Pairing of 15 active spin-½ fermions in an evenly spaced ladder of 4-fold levels: quasi-spin bounds

The model keeps five levels at ε = 0, 1, 2, 3, 4 (in model units), with room for 2, 2, 2, 2, 2 time-reversed pairs. Of the 15 spin-½ fermions, one in level 4 stays unpaired (seniority 1), and its fixed energy 3 is left out. With p_j pairs in level j, and S₊ = Σ S_j₊ creating a pair in any state,
H = 2 p₂ + 4 p₃ + 6 p₄ + 8 p₅ − G S₊S₋, G = 2.
Bound the lowest energy E in this sector.

Bounds are rounded outwards (lower ones down, upper ones up), and the terms that go into them to the safe side. Gaps come from the printed numbers, unless stated otherwise.

Blocking leaves Ω = 2, 2, 2, 1, 2 places for 7 pairs. The levels are quasi-spins 1, 1, 1, 1/2, 1, with S_j₊S_j₋ = p_j(Ω_j − p_j + 1). The Fermi sea p = (2, 2, 2, 1, 0) gives E ≤ 18 − 2·(2·1 + 2·1 + 2·1 + 1·1) = 4. The total quasi-spin is ≤ 9/2, so its Casimir gives S₊S₋ ≤ 7·3 = 21 and E ≥ 18 − 2·21 = −24. The state φ that attains 21 fills each level to 7/9, and has energy (7/9)·34 − 42 ≤ −15.55.

Cauchy–Schwarz. Here the hole ordering S₊S₋ = S₋S₊ + 5 does better. With weights w = 0.18, 0.197, 0.219, 0.123, 0.281 of sum 1, S₋S₊ ≤ Σ S_j₋S_j₊/w_j, so H ≥ Σ f_j(p_j) − 10 with convex f_j:
f₁ = −(2/0.18)(p + 1)(2 − p), increments 0, 22.22
f₂ = 2 p − (2/0.197)(p + 1)(2 − p), increments 2.00, 22.30
f₃ = 4 p − (2/0.219)(p + 1)(2 − p), increments 4.00, 22.26
f₄ = 6 p − (2/0.123)(p + 1)(1 − p), increments 22.26
f₅ = 8 p − (2/0.281)(p + 1)(2 − p), increments 8.00, 22.23
The 7 smallest increments end at 22.26 (next: 22.26) and give p = (2, 1, 1, 1, 2), so E ≥ 0 − 18.305 − 14.265 + 6 + 16 − 10 ≥ −20.57.

Schur complement. The state φ draws 7 of 9 places without replacement, so its energy variance is (7·2/8)·[204/9 − (34/9)²] ≤ 14.692. Orthogonal to φ the quasi-spin is ≤ 7/2, so S₊S₋ ≤ 6·2 and H ≥ 18 − 2·12 = −6. With φ's energy rounded down, the lower root of (−15.556 − E)(−6 − E) = 14.692 gives E ≥ −16.91.

Two-level pieces. Write H as a sum of four pieces, each with one step of the spectrum and a share of G, so that E is at least the sum of their minima. With q pairs above level k, a piece is tridiagonal in q, for two quasi-spins that Perron–Frobenius makes maximal.
k | piece | quasi-spins | q | lowest ≥
1 | 2 q − 0.36 S₊S₋ | 1, 7/2 | 5 to 7 | 3.040
2 | 2 q − 0.52 S₊S₋ | 2, 5/2 | 3 to 5 | −3.492
3 | 2 q − 0.58 S₊S₋ | 3, 3/2 | 1 to 3 | −7.835
4 | 2 q − 0.54 S₊S₋ | 7/2, 1 | 0 to 2 | −8.519
Piece 1 has diagonal (3.88, 6.96, 11.48) and off-diagonal −0.36·(√24, √14). Shifted by −3.040, its pivots are 0.840, 0.217, 0.084 > 0.
Piece 2 has diagonal (−0.76, 0.72, 4.28) and off-diagonal −0.52·(√32, √30). Shifted by 3.492, its pivots are 2.73, 1.04, 0.0078 > 0.
Piece 3 has diagonal (−3.22, −4.12, −2.7) and off-diagonal −0.58·(√24, √30). Shifted by 7.835, its pivots are 4.62, 1.97, 0.00062 > 0.
Summing all four, E ≥ −16.806.

Barta. No off-diagonal element of H is positive, so E is at least the least local energy Hψ/ψ of any ψ > 0. With the amplitude Π x_j^p_j on each placement of the 7 pairs, Hψ/ψ = Σ 2ε_j p_j − G[7 + (Σ p_j/x_j)(Σ (Ω_j − p_j) x_j)]. For x = 1, 0.91, 0.82, 0.732, 0.64, the five lowest of the 14 fillings p and the highest are
(2, 2, 1, 0, 2): 24 − 2·(7 + 8.5424·1.552) ≥ −16.516
(0, 2, 2, 1, 2): 34 − 2·(7 + 9.128·2) ≥ −16.512
(2, 0, 2, 1, 2): 30 − 2·(7 + 8.9302·1.82) ≥ −16.506
(2, 2, 0, 1, 2): 26 − 2·(7 + 8.689·1.64) ≥ −16.500
(2, 2, 2, 0, 1): 20 − 2·(7 + 8.19933·1.372) ≥ −16.499
(1, 2, 2, 1, 1): 26 − 2·(7 + 8.5655·1.64) ≥ −16.095
So E ≥ −16.516.

The projected BCS state (S₁₊ + 0.91 S₂₊ + 0.81 S₃₊ + 0.72 S₄₊ + 0.64 S₅₊)⁷|blocked⟩/7! has a squared norm of about 2.29, the t⁷ coefficient of (1 + t)² (1 + 0.8281 t)² (1 + 0.6561 t)² (1 + 0.5184 t) (1 + 0.4096 t)². It has ⟨p⟩ ≈ 1.70, 1.65, 1.56, 0.733, 1.35 and, from unrounded values, Σ 2ε_j⟨p_j⟩ ≤ 24.77434 and ⟨S₊S₋⟩ ≥ 20.57881, so E ≤ 24.77434 − 2·20.57881 ≤ −16.3832. Barta's least and greatest local energies Hψ/ψ for a converged ψ > 0 (14 components, 20 ms) give −16.3841 ≤ E ≤ −16.3840, with ⟨p⟩ ≈ 1.70, 1.64, 1.57, 0.736, 1.35. That upper bound is a gain of 20.384 on the sea, of which this projected state misses 0.0039%.

The column G = 2 gives the gap from each lower bound above to −16.3840, as a share of that gain. The other two use their own gains, and retuned, unrounded bounds.
method | G = 0.5 | G = 2 | G = 8 | time
Casimir | 298% | 37% | 7.9% | <1 ms
Cauchy–Schwarz | 50% | 21% | 15% | 30 ms
Schur | 175% | 2.6% | 0.024% | <1 ms
two-level pieces | 42% | 2.1% | 0.11% | 50 ms
Barta | 19% | 0.65% | 0.027% | 20 ms